Finite-size gap criteria for a qutrit chain with a matrix-product ground state

On an infinite chain with the states |0⟩, |1⟩, |2⟩, Ω has amplitudes ⋯A(s₁)A(s₂)⋯, where
A(0) = [[0,2], [0,0]]
A(1) = [[2,3], [−2,−1]]
A(2) = [[2,0], [0,0]]
In H = Σhᵢ, each h projects 2 adjacent sites on the kernel of their density matrix in Ω. Bound the bulk gap Δ.

All bounds are rounded outwards (lower ones down, upper ones up). The percentage width comes from the printed bounds, as does the percentage after “at least”, which is rounded down.

The entries of A(s₁)A(s₂) give the 2-site states that occur in Ω:
(1,1): −4|01⟩ − 2|11⟩ + 4|12⟩ + 4|21⟩ + 4|22⟩
(1,2): −2|01⟩ + 4|10⟩ + 3|11⟩ + 4|20⟩ + 6|21⟩
(2,1): −2|11⟩ − 4|12⟩
(2,2): −4|10⟩ − 5|11⟩
They span 4 of 9 dimensions. Products of length 2 span all 2×2 matrices and 3 sites have exactly 4 zero-energy states. So on any longer stretch those differ only by their end indices, and Ω is the infinite chain's only one. The range of h is the orthogonal complement, spanned by these orthogonal vectors (squared norms in brackets):
φ₁ = |00⟩ (1)
φ₂ = |02⟩ (1)
φ₃ = |01⟩ − |20⟩ + |21⟩ (3); φ₄ = |01⟩ + 5|10⟩ − 4|11⟩ + 2|12⟩ − |21⟩ − 2|22⟩ (51); φ₅ = 87|01⟩ + 10|10⟩ − 8|11⟩ + 4|12⟩ + 68|20⟩ − 19|21⟩ + 98|22⟩ (22338)

H² is H plus anticommutators, and only those of overlapping terms can be negative. Projectors obey {h₁,h₂} ≥ −c(h₁ + h₂), where c² is the largest eigenvalue x < 1 of h₁h₂. Its distinct blocks with such an x above 0:
On the 25 states connected to |001⟩ h₁ and h₂ have ranks 13 and 13; x = 0.778
So c ≤ 0.883: H² ≥ (1 − 2c)H has coefficient −0.766 and fails.

Finite-size criteria. Let εₘ be the least nonzero level of m consecutive terms. Here ε₅ ≥ 0.0928, so for weights wⱼ the translates of (Σwⱼhⱼ)² sum to at least ε₅(Σwⱼ)²H/5, by Cauchy–Schwarz. That sum counts the products of terms n apart with weight qₙ = Σwⱼwⱼ₊ₙ. Compared with q₁H², it lacks only products of commuting terms, which are ≥ 0, and h² = h bounds its excess.
Knabe's flat weights: w = (1, 1, 1, 1, 1), q = (5, 4, 3, 2, 1), so 4H² + H ≥ (5²/5)·0.0928H, which is empty unless ε₅ > 1/5.
Gosset and Mozgunov's j(m + 1 − j): w = (5, 8, 9, 8, 5), q = (259, 224, 154, 80, 25), so 224H² + 35H ≥ (35²/5)·0.0928H, which is empty unless ε₅ > 1/7.

The transfer map E(X) = ΣA(s)XA(s)ᵀ is [[8,6,6,13], [−4,−2,−6,−3], [−4,−6,−2,−3], [4,2,2,1]] on X₁₁,X₁₂,X₂₁,X₂₂. From (x + 4)²(x − 4)(x − 9) = 0 its top eigenvalue is λ = 9, with left eigenvector L = [[4,2], [2,5]] and right R = [[37,−11], [−11,13]]. The next in modulus is 4, so the correlation length is 1.23.

Upper bound. Superpose, with phases zˣ = e^(ikx), the states in which site x has B in place of A, where B(0) = e₁₁, B(1) = 4e₁₁ − 3e₂₁, B(2) = −3e₁₁ − 2e₁₂ in matrix units eᵢⱼ. A term of H feels only the copies with B under it, and each φ contributes:
φ | N = ⟨φ|BA + zAB⟩ | tr(N†LNR)/‖φ‖²
φ₁ | 2e₁₂ | 208
φ₂ | 2e₁₁ | 592
φ₃ | 2e₁₂ | 208/3
φ₄ | 2e₁₂ + (12+22z)e₂₁ + (6+8z)e₂₂ | 95176/51 + (25912/17) cos k
φ₅ | (−408−1122z)e₁₁ + (−30−408z)e₁₂ + (24+44z)e₂₁ + (12+16z)e₂₂ | 130432/17 + (6329216/1241) cos k
The sum 10408 + (483576/73) cos k, over λ²tr(LR) = 13689, is the energy per site: 0.2764 at k = π. Less their component 17/507 along Ω, copies 0,1,2,3 sites apart overlap by 2.25, −0.137, 0.374, −0.0778, and the Fourier sum of all overlaps is the squared norm per site, 3.746. So Δ ≤ 0.0738. The single mode Σₓe^(ikx)(Oₓ − ⟨O⟩)Ω with O = |1⟩⟨1| and k = π gives 0.275. Optimizing B on 1, 2, 3, 4, 5 sites (8, 24, 72, 216, 648 parameters, 2 s) gives Δ ≤ 0.0705, 0.0647, 0.0643, 0.0642, 0.0642 at k = π.

The lower bounds from each length follow, but no length makes a finite-size criterion positive. A semidefinite program also finds a γ for which H² − γH splits into positive m-term pieces and positive distant products, so Δ ≥ γ.
m | largest matrix | εₘ ≥ | unknowns in the program | γ | seconds
2 | 25 | 0.1177 | 8 | fails (≈ −0.19) | 0.02
3 | 79 | 0.1164 | 233 | 0.0448 | 0.1
4 | 241 | 0.0954 | 2852 | 0.0623 | 9
5 | 727 | 0.0928 | – | not run | 0.5

So 0.0623 ≤ Δ ≤ 0.0642, a width of 3.0% of the upper bound. The level ε₅ exceeds Δ by at least 44%.

Multiplying A(2) by t and rebuilding h gives these brackets, from γ on 3 terms and B on 4 sites:
t | correlation length | Δ
1/3 | 3.65 | 0 to 0.00144
1/2 | 2.72 | 0 to 0.00750
1 | 1.23 | 0.0448 to 0.0642
2 | 0.784 | 0.137 to 0.139
3 | 0.527 | 0.157 to 0.158